Frustrating spins 1/2 on a pair of butterflies sharing a body site

All 7 sites have spin s = 1/2. H = Σ J Sᵢ·Sⱼ over 10 bonds:
J = 1 on 1–2, 1–4, 1–5, 2–3, 3–6, 3–7
J = x on 2–4, 2–5, 2–6, 2–7
As x rises from 0, bound the first point x* at which the ground state's total spin changes.

Bounds are rounded outwards (lower ones down, upper ones up), and the intercepts and slopes of the states' lines are rounded up. Percentages come from the printed bounds.

Write H = A + xB. For x ≤ 0, Lieb–Mattis applies to the sublattices {1,3} and {2,4,5,6,7}, of spins 2×1/2 = 1 and 5×1/2 = 5/2, so S = 3/2. Let E be the lowest energy with S = 3/2, and F that of the other 3 sectors. Certified diagonalization (<0.1 s) gives, at x = 0:
S | multiplets | energy ≥ | slope ⟨B⟩ ≤
1/2 | 14 | −2.273 | 0.373
3/2 | 14 | −2.455 | 0.911
5/2 | 6 | −0.708 | 0.811
7/2 | 1 | 1.499 | 1.001

Split B into solvable pieces, with S(…) summing spins:
  S₂·S(4,5,6,7) ≥ −(1/2)×(2 + 1) = −1.5
So B ≥ −1.5. By Weyl, F ≥ −2.273 − 1.5x while E's state at x = 0 gives E ≤ −2.454 + 0.911x, so x* ≥ 0.181/2.411 ≥ 0.0750.

E and F are concave, so they lie above their chords and below their states' lines ⟨A⟩ + x⟨B⟩. The spin holds while one of E's lines is under F's chords, and has changed once one of F's lines is under E's chords. A coarse scan first finds the spin changed at x = 0.5, so start there.
x = 0.5: E ≥ −2.013 with line −2.426 + 0.828x, and F ≥ −2.359 (S = 1/2) with line −1.753 − 1.211x.
  −2.454 + 0.911x minus F's chord is −0.181 at 0 and 0.3605 at 0.5, so x* ≥ 0.5×0.181/0.5415 ≥ 0.16.
  −1.753 − 1.211x minus E's chord is 0.702 at 0 and −0.3455 at 0.5, so x* ≤ 0.5×0.702/1.0475 ≤ 0.34.
x = 0.3: E ≥ −2.185 with line −2.448 + 0.882x, and F ≥ −2.166 (S = 1/2) with line −2.267 + 0.343x.
  [0, 0.3] is safe: at worst, at 0.3, −2.183 < −2.166.
  −2.448 + 0.882x minus F's chord is −0.0174 at 0.3 and 0.352 at 0.5, so x* ≥ 0.3 + 0.2×0.0174/0.3694 ≥ 0.309.
  −1.753 − 1.211x minus E's chord is 0.0687 at 0.3 and −0.3455 at 0.5, so x* ≤ 0.3 + 0.2×0.0687/0.4142 ≤ 0.334.
x = 0.35: E ≥ −2.1408 with line −2.4461 + 0.8727x, and F ≥ −2.1822 (S = 1/2) with line −1.782 − 1.1431x.
  −2.4461 + 0.8727x minus F's chord is −0.01829 at 0.3 and 0.041545 at 0.35, so x* ≥ 0.3 + 0.05×0.01829/0.059835 ≥ 0.315.
  −1.782 − 1.1431x minus E's chord is 0.06007 at 0.3 and −0.041285 at 0.35, so x* ≤ 0.3 + 0.05×0.06007/0.101355 ≤ 0.330.
x = 0.32: E ≥ −2.167 with line −2.4479 + 0.8781x, and F ≥ −2.1583 (S = 1/2) with line −2.2671 + 0.3402x.
  [0.3, 0.32] is safe: at worst, at 0.32, −2.166 < −2.159.
  −2.4479 + 0.8781x minus F's chord is −0.008608 at 0.32 and 0.041635 at 0.35, so x* ≥ 0.32 + 0.03×0.008608/0.050243 ≥ 0.3251.
  −1.782 − 1.1431x minus E's chord is 0.019208 at 0.32 and −0.041285 at 0.35, so x* ≤ 0.32 + 0.03×0.019208/0.060493 ≤ 0.3296.
x = 0.332: E ≥ −2.1565 with line −2.4472 + 0.8761x, and F ≥ −2.1617 (S = 1/2) with line −1.7853 − 1.1334x.
  −2.4479 + 0.8781x minus F's chord is −0.008608 at 0.32 and 0.0053292 at 0.332, so x* ≥ 0.32 + 0.012×0.008608/0.0139372 ≥ 0.3274.
  −1.7853 − 1.1334x minus E's chord is 0.019012 at 0.32 and −0.0050888 at 0.332, so x* ≤ 0.32 + 0.012×0.019012/0.0241008 ≤ 0.3295.
x = 0.328: E ≥ −2.16 with line −2.4475 + 0.8768x, and F ≥ −2.1571 (S = 1/2) with line −1.786 − 1.1312x.
  [0.32, 0.328] is safe: at worst, at 0.328, −2.159 < −2.158.
  −2.4475 + 0.8768x minus F's chord is −0.0028096 at 0.328 and 0.0052976 at 0.332, so x* ≥ 0.328 + 0.004×0.0028096/0.0081072 ≥ 0.3293.

So 0.3293 ≤ x* ≤ 0.3295. The width is 0.061% of the lower end, and Weyl's bound reached 23% of that end. To first order in x, S = 1/2 would cross at (−2.273 + 2.455)/(0.911 − 0.373) ≈ 0.338. Classical spins start to cant near 0.333. Further diagonalization finds a ground state with S = 1/2 at x = 0.331, 0.5, 1, 1.5, 2, 3, 5 and 10.